Certified bond orders and spin correlations of a C₁₂H₁₂ non-Kekulé diradical with one hexagon in the Pariser–Parr–Pople model

The molecule is C₁₂H₁₂, with the SMILES [CH2]C(=C)C1=CC(=C)C(=C)C([CH2])=C1. Its 12 carbons, numbered in that order, have one π orbital each, and the 12 bonds are 1–2–3, 4–5–6–7, 8–9, 10–11, 2–4, 4–12, 6–8, 8–10 and 10–12. The Hamiltonian is H = −t Σ hᵢⱼ + U Σ nᵢ↑nᵢ↓ + Σ Vᵢⱼ(nᵢ − 1)(nⱼ − 1), where hᵢⱼ = Σσ (c†ᵢσ cⱼσ + h.c.) hops along a bond. Here t = 2.4 eV and U = 8 eV. The geometry is idealized as flat, with bonds of 1.4 Å, regular rings, radial bonds from the rings and 120° angles in the chains; 1–2–4–5 is trans. The last sum has each pair of atoms once. At r Å apart, Vᵢⱼ is the screened form U/(2√(1 + 0.6117r²)) rounded to 0.01 eV, which at the shortest distances gives 2.70 eV at 1.40 Å, 1.87 eV at 2.42 Å and 1.66 eV at 2.80 Å.

Consider the lowest state of this finite lattice model with 12 π electrons and total spin S = Sᶻ = 0, or the equal mixture if there are several. We bound its expectation values of 12 local operators X, such as h₈₉, n₁↑n₁↓ and S₈·S₉. A bond's order is ⟨hᵢⱼ⟩/2.

Bounds are rounded outwards (lower ones down, upper ones up, after a tiny safety margin that can shift even round values). Ratios and percentages come from the printed numbers.

The Hückel levels are ±5.623, ±4.353, ±3.394, ±2.400, ±1.130 and 0 (twice) eV, so 12 free electrons leave an open shell, with two in the two orbitals at 0 eV. A Lanczos vector of spin 0 over 853,776 determinants shows that the lowest singlet has ⟨H⟩ ≤ −21.5204 eV, against −19.7901 eV for the best determinant found, a correlation energy of 1.7303 eV. So that singlet's ⟨X⟩ lies between the least and greatest values over all moments that obey its ceiling on ⟨H⟩, make ⟨A†B⟩ a positive semidefinite matrix, and have ⟨A†Z⟩ = 0 for Z = Σnᵢ − 12 and the total Sᶻ and S⁺. They are also invariant under spin rotations, particle–hole conjugation and the symmetry (1↔3, 5↔12, 6↔10, 7↔11). A and B run over 1, cᵢσ, nᵢ, nᵢ↑nᵢ↓, cᵢ↑cᵢ↓ and the spins Sᵢ and the families below, together with adjoints, spin-rotated images and i ↔ j.

level | added | moments | ⟨H⟩ ≥ | room under the ceiling | room/correlation energy | seconds for all X
1 | nᵢ↓cᵢ↑ on the 12 atoms | 232 | −24.5098 | 2.9894 | 173% | 3.0
2 | c†ᵢσ cⱼσ′ and cᵢσ cⱼσ′ on the 12 bonds | 480 | −23.3741 | 1.8537 | 107% | 6.4
3 | Sᶻᵢcⱼ↑ + S⁻ᵢcⱼ↓ on the 12 bonds; nᵢcⱼ↑ on the 12 bonds; c†ⱼ↓cᵢ↑cᵢ↓ on the 12 bonds | 1302 | −22.1506 | 0.6302 | 36% | 63
4 | stationarity conditions, ⟨[H, A†B]⟩ = 0, true of any eigenstate, for A and B of the form cᵢ↑ or nᵢ↓cᵢ↑ | 1370 | −22.1506 | 0.6302 | 36% | 67

Each end of each interval on ⟨X⟩ has its own verified certificate.

X | level 1 | level 2 | level 3 | level 4 | symmetry-averaged trial state
h₁₂ | [0.25, 1.42] | [0.45, 1.42] | [0.803, 1.375] | [0.803, 1.375] | 1.183
h₂₄ | [−0.62, 1.78] | [−0.29, 1.63] | [0.144, 1.317] | [0.144, 1.317] | 0.694
h₄₅ | [0.14, 1.42] | [0.51, 1.41] | [0.763, 1.345] | [0.763, 1.345] | 1.138
h₅₆ | [−0.04, 1.76] | [0.28, 1.65] | [0.526, 1.428] | [0.526, 1.428] | 0.972
h₆₇ | [0.14, 1.93] | [0.37, 1.82] | [0.735, 1.676] | [0.735, 1.676] | 1.312
h₈₉ | [−0.36, 2.01] | [0.07, 1.97] | [0.697, 1.859] | [0.697, 1.859] | 1.462
h₈₉ − h₂₄ | [−1.40, 2.30] | [−0.97, 1.89] | [−0.241, 1.451] | [−0.241, 1.451] | 0.768
n₁↑n₁↓ | [0.00, 0.34] | [0.00, 0.26] | [0.034, 0.174] | [0.034, 0.174] | 0.094
n₄↑n₄↓ | [0.01, 0.45] | [0.03, 0.38] | [0.082, 0.286] | [0.082, 0.286] | 0.178
S₁·S₃ | [−0.75, 0.75] | [−0.67, 0.70] | [−0.408, 0.531] | [−0.408, 0.531] | 0.163
S₂·S₄ | [−0.69, 0.69] | [−0.54, 0.26] | [−0.335, 0.095] | [−0.335, 0.095] | −0.088
S₈·S₉ | [−0.74, 0.74] | [−0.69, 0.20] | [−0.586, −0.113] | [−0.586, −0.113] | −0.392

No level proves that bond 8–9 has a higher order than 2–4 or that the spins on atoms 1 and 3 are ferromagnetically correlated, as in the trial state. Subtracting level 4's intervals of h₈₉ and h₂₄ would give [−0.620, 1.715], 1.38 times as wide as bounding the difference itself. Stationarity narrows no interval at these digits.

A worse trial state raises the ceiling. At level 3 the interval for h₂₄ then grows like this:

ceiling raised by | room | interval | width/√room
0 | 0.6302 | [0.144, 1.317] | 1.5
0.6 | 1.2302 | [−0.111, 1.507] | 1.5
2 | 2.6302 | [−0.529, 1.761] | 1.4
9 | 9.6302 | [−1.631, 2.001] | 1.2

From the first row to the third, the width goes as the room to the power 0.47, near the ½ expected if the least energy at fixed ⟨X⟩ is quadratic in ⟨X⟩.